Bounds on the magnetization curve of the spin-1/2 Heisenberg antiferromagnet on the line graph of the CdSO₄ net, J = (1, 1/2, 1)

Spins 1/2 sit on the infinite line graph of the CdSO₄ net (a site on each of its bonds, with two sites joined if those bonds meet). Its 3D cell has four sites (A1, A2, B1, B2), and B1(−1,0,0) is B1 shifted by (−1,0,0) cells. Each cell's twelve bonds form three symmetry classes:
class 1, J₁ = 1: A1–B1, A1–B1(−1,0,0), A1–B2(0,0,−1), A1–B2(−1,0,−1), A2–B1, A2–B1(0,1,0), A2–B2, A2–B2(0,1,0) (making a connected net)
class 2, J₂ = 1/2: A1–A1(1,0,0), A2–A2(0,1,0) (making chains)
class 3, J₃ = 1: B1–B2, B1–B2(0,0,−1) (making chains)
H = Σ J Sᵢ·Sⱼ − h Σ Sᶻᵢ counts each bond once, with ħ = 1. Bound the ground-state energy per site e at every h ≥ 0, and the field h* at which all spins become polarized.

Decimal bounds and ranges are rounded outwards (lower ends down, upper ends up). Gaps and the trial energy's size come from the rounded bounds.

Let c₁, c₂, c₃ be the mean of ⟨S·S⟩ over each class, and m that of ⟨Sᶻ⟩, which by site letter is m = (1/2)m(A) + (1/2)m(B). Then e = 2c₁ + (1/4)c₂ + (1/2)c₃ − hm. A piece with total spin T has Tᶻ ≤ T, so any rising line under its levels, plotted against T, is an operator inequality in Tᶻ. Averaged over the piece's symmetry copies, it holds for these means in any state. S₁, S₂, … are a piece's spins as listed, and a sum of spins shares its letter with its quantum number.

The bond A1–B1 has levels −3/4, 1/4 at T = 0, 1, so c₁ ≥ max[−3/4, m(A) + m(B) − 3/4].
The bond A1–A1(1,0,0) likewise gives c₂ ≥ max[−3/4, 2m(A) − 3/4].
The bond B1–B2 likewise gives c₃ ≥ max[−3/4, 2m(B) − 3/4].
(a) On the tetrahedron {A2, B1, B2, A2(0,−1,0)}, T = S₁+S₂+S₃+S₄ gives S₁·S₂ + S₁·S₃ + S₁·S₄ + S₂·S₃ + S₂·S₄ + S₃·S₄ = (1/2)T(T+1) − 3/2. Its lowest level for each T is −3/2, −1/2, 3/2 at T = 0, 1, 2, and Tᶻ averages to 2m(A) + 2m(B). So
  4c₁ + c₂ + c₃ ≥ max[−3/2, 2m(A) + 2m(B) − 3/2, 4m(A) + 4m(B) − 5/2].

Minimizing e under these, with c₁ ≤ 1/4, c₂ ≤ 1/4, c₃ ≤ 1/4, |m(A)| ≤ 1/2 and |m(B)| ≤ 1/2, gives a broken line:
h | optimal c₁, c₂, c₃ | optimal m(A), m(B) | e ≥
0 to 2 | −1/4, 1/4, −3/4 | 0, 0 | −13/16
2 to 4 | −1/4, 1/4, 1/4 | 0, 1/2 | −5/16 − (1/4)h
above 4 | 1/4, 1/4, 1/4 | 1/2, 1/2 | 11/16 − (1/2)h
As e is concave in h, and its slope is at least −1/2, only the corners need proof, each by a positive combination of the inequalities:
  h = 0: e = (1/4)(−c₂) + (1/2)(4c₁ + c₂ + c₃) ≥ −1/16 − 3/4 = −13/16
  h = 2: e = (1/4)(−c₂) + (1/2)(4c₁ + c₂ + c₃ − 2m(A) − 2m(B)) ≥ −1/16 − 3/4 = −13/16
  h = 4: e = (1/4)(−c₂) + (1/2)(4c₁ + c₂ + c₃ − 4m(A) − 4m(B)) ≥ −1/16 − 5/4 = −21/16

Trial states give upper bounds. In the cone state the spins have azimuth 0° at A1, 0° at A2, 180° at B1, 180° at B2 in every cell, and one polar angle θ. So e ≤ −(5/16) sin²θ + (11/16) cos²θ − (1/2)h cos θ, which is least at cos θ = (1/4)h, up to 1.
State 1 has A1 and A2 down and the rest up: c₁ = −1/4, c₂ = 1/4, c₃ = 1/4 and m = 0, so e ≤ −5/16.
State 2 has B1 down and the rest up: c₁ = 0, c₂ = 1/4, c₃ = −1/4 and m = 1/4, so e ≤ −1/16 − (1/4)h.
State 3 has all spins up: c₁ = 1/4, c₂ = 1/4, c₃ = 1/4 and m = 1/2, so e ≤ 11/16 − (1/2)h.

The pieces are added one at a time below. Gaps are relative to 0.312, the size of the trial energy at h = 0. The last column is what the inequalities allow once e is at most the trial energy, before that is rounded.
h | e ≥ from bonds | with (a) | e ≤ | gap | m over its saturated value
0 | −2.063 | −0.813 | −0.312 (state 1) | 161% | ≤ 0.50
1 | −2.063 | −0.813 | −0.375 (cone) | 140% | ≤ 0.63
2 | −2.063 | −0.813 | −0.562 (state 2) | 80% | ≤ 0.75
3 | −2.063 | −1.063 | −0.875 (cone) | 60% | 0.12 to 0.88

Above h = 4 the lower bound equals the polarized state's energy, so h* ≤ 4. The cone is lower than that state up to h = 4. So h* = 4 exactly.